Exactly solvable pieces for the spin-3/2 Heisenberg model on the honeycomb lattice

Spins 3/2 sit on the infinite honeycomb lattice. Its 2D cell has two sites (A1, A2), and A2(−1,0) is A2 shifted by (−1,0) cells. Each cell's three bonds are equivalent, with J = 1: A1–A2, A1–A2(−1,0), A1–A2(0,−1).
H = Σ J Sᵢ·Sⱼ counts each bond once, with ħ = 1. Bound the ground-state energy per site, e.

Decimal bounds are rounded outwards (lower ones down, upper ones up). Gaps and percentages come from the printed numbers.

Let c be the mean of ⟨S·S⟩ over the bonds. There are 3/2 bonds per site, so e = (3/2)c. An operator inequality on a small piece, averaged over its symmetry copies, constrains c in any state. Minimizing e under such constraints gives a lower bound. A piece's sites are numbered as listed, and a sum of spins shares its letter with its quantum number.

Single bonds allow −15/4 ≤ c ≤ 9/4, so e ≥ −45/8, with the optimum c = −15/4.

Stars.
(a) On the three-arm star {A1, A2, A2(−1,0), A2(0,−1)}, K = S₂+S₃+S₄ and T = S₁+K give S₁·K = (1/2)T(T+1) − (1/2)K(K+1) − 15/8, with minimum −33/4 at (K, T) = (9/2, 3) (next −27/4 at (7/2, 2), then −21/4 at (5/2, 1)). Its three bonds give 3c ≥ −33/4, which the last optimum's −45/4 violates.
By (a), e = (1/2)(3c) ≥ −33/8, now at c = −11/4.

Trial states give upper bounds.
Put A2 down and A1 up in every cell. Then 3 of 3 bonds are antiparallel, so c = −9/4 and e ≤ −27/8 = −3.375.
On each antiparallel bond, with i up and j down, now apply exp(−2iθ SˣᵢSʸⱼ), and write s = sin θ, u = cos θ. These gates commute, and a partner of spin S shortens a site's mean spin by u^(2S). Summing 2S over a site's partners gives m = 9. With g = uᵐ⁻¹, a gated bond's ⟨S·S⟩ is multiplied by gᵢgⱼ + s(gᵢ + gⱼ):
  c = −(9/4)u¹⁶ − (9/2)su⁸
At s = 0.12, c ≈ −2.51306 and e ≤ −3.7695.

Each row keeps the pieces above it, except in the last column. Gaps run from the exact fractions above to the −3.7695 of the gated state, relative to its magnitude.
pieces added | inequalities kept for these pieces (the strongest for each left side) | e ≥ | gap | e ≥ from these and single bonds
single bonds | 2 | −5.6250 | 49% | −5.6250
stars | 1 | −4.1250 | 9.4% | −4.1250

So −4.1250 ≤ e ≤ −3.7695.